Zero-point energy of ¹¹B¹²C from local energies

The ⁴Σ⁻ state of ¹¹B¹²C, not rotating and with electron spin ignored, is modelled in cm⁻¹ on the whole line by

H = −11.74 d²/dx² + V, V = 30190y² + 400y³ + 600y⁴, y = 1 − e⁻ˣ < 1.

Here x = 2(r − 1.483) for a bond length r in Å, and the reduced mass 5.7417 u gives the kinetic coefficient K = 11.74. V was fitted to B3LYP/def2-TZVPP energies from 1.25 to 1.94 Å (rms error 10 cm⁻¹ about its unrounded minimum) and made to keep a single well outside that range; the rounded numbers define H.

Enclose the lowest eigenvalue E₀, and test the spectroscopic formulas for ¹¹B¹²C against it. All claims are about this model, not about experiment.

Bounds, including any figure marked "at least", are rounded outwards (lower ones down, upper ones up). Slacks and percentages come from the printed numbers.

Expanding, V = 30190(x² − 0.9868x³ + 0.5833x⁴ + …). Perturbation theory then gives levels Y₀₀ + ωₑ(v + ½) − ωₑxₑ(v + ½)², with ωₑ = 2√(11.74·30190) = 1190.68149, ωₑxₑ = 11.16056 and Dunham's constant Y₀₀ = 0.06760.

A Morse curve D(y − η)² has levels (2v + 1)√(KD)(1 − η) − K(v + ½)². With D = 30123 and η = 0, V minus that curve is about 67y² + 400y³ + 600y⁴, which is at least 0 (lowest at y = 0.000). So

E₀ ≥ √(11.74·30123) − 11.74/4 ≥ 591.74.

For A = d/dx + W(y), H = K A†A + U with U = V − KW² + K(1 − y)dW/dy, so E₀ ≥ min U. A linear W repeats the Morse comparison. A term wy² in W would cancel the 400y³ at w ≈ 0.336, and keeps U bounded below for |w| < √(600/11.74) = 7.15. Take

W = −0.49338 + 50.717y + 0.336y²,
U ≈ 592.56 + 0.005951y − 11.79y² − 0.1206y³ + 598.7y⁴.

U has minima 592.501 at y = −0.099 and 592.502 at y = 0.099, so E₀ ≥ 592.50. That removes 87% of the Morse bound's slack. It is still 0.12 under the best upper bound below, 592.617029. In an uncertified grid solution the discarded K⟨A†A⟩ accounts for 6.5×10⁻⁵ cm⁻¹, and the rest is the mean of U above the bound.

From above, take φ = exp(−50.21x − 50.7e⁻ˣ). Integrating by parts, 101.4⟨yⁿ⁺¹⟩ = (0.98 − n)⟨yⁿ⟩ + n⟨yⁿ⁻¹⟩, so ⟨y⟩ = 0.009665, ⟨y²⟩ = 0.00986002669, ⟨y³⟩ = 9.1441×10⁻⁵ and ⟨y⁴⟩ = 0.000289895. The kinetic energy is 11.74·50.21/2, and

E₀ ≤ ⟨H⟩ ≈ 294.732700 + 297.674206 + 0.036577 + 0.173937, at most 592.61742.

The local energy Hφ/φ ≈ 592.4 − 11.9y + 12.45y² + 400y³ + 600y⁴ has variance σ² = 1.0587. Also V ≥ 30100y², which puts E₁ above 1756. Temple's inequality, E₀ ≥ ⟨H⟩ − σ²/(E₁ − ⟨H⟩), then lowers ⟨H⟩ by 1.0587/(1756 − 592.61742) ≈ 0.000910, to E₀ ≥ 592.61650.

Now multiply φ by a polynomial F(y). Any positive ψ gives Barta's bound E₀ ≥ min Hψ/ψ, which is the factorization with W = −ψ′/ψ; a linear program chooses F for it. Temple's bound uses the F of lowest energy (Ritz's). Each slack is the distance below 592.617029, relative to the anharmonic shift |E₀ − ωₑ/2| = 2.72.

degree ≤ | Barta | slack | Temple | slack | Ritz (upper) | time
0 | 588.4 | 155% | 592.61650 | 0.019% | 592.61742 | 200 ms
2 | 591.95 | 25% | 592.61649 | 0.020% | 592.61732 | 400 ms
4 | 592.42 | 7.2% | 592.617021 | 0.00029% | 592.617031 | 400 ms
6 | 592.6118 | 0.19% | 592.617028 | 3.7×10⁻⁵% | 592.617029 | 800 ms
8 | 592.61690 | 0.0047% | 592.617028 | 3.7×10⁻⁵% | 592.617029 | 1.1 s

Barta's certificate for degree ≤ 6 is F = 1 + 0.0035784y − 0.009024y² − 0.11492y³ − 0.2136y⁴ − 0.1577y⁵. Its local energy dips to 592.61189 at y = −0.196, 592.61180 at y = −0.014 and 592.61181 at y = 0.150, while φ has an rms width of 0.099 in y. Sturm's theorem shows that neither F nor (H − 592.6118)(Fφ)/φ has a root with y ≤ 1.

Barta's bound passes Temple's for φ alone at degree 8. For ¹¹B¹²C the best enclosure is 592.617028 ≤ E₀ ≤ 592.617029 cm⁻¹. Hence ωₑ/2 = 595.34 is too high by at least 2.7, ωₑ/2 − ωₑxₑ/4 = 592.5506 is too low by at least 0.066 and ωₑ/2 − ωₑxₑ/4 + Y₀₀ = 592.61821 is too high by at least 0.0011.

Gaps and ratios use the printed bounds unless stated. Intermediate decimals and uncertified values are each rounded from full precision, but the tested formulas use the printed constants. The final lower bound is the table's at degree 6, and the worked certificates are lower rungs.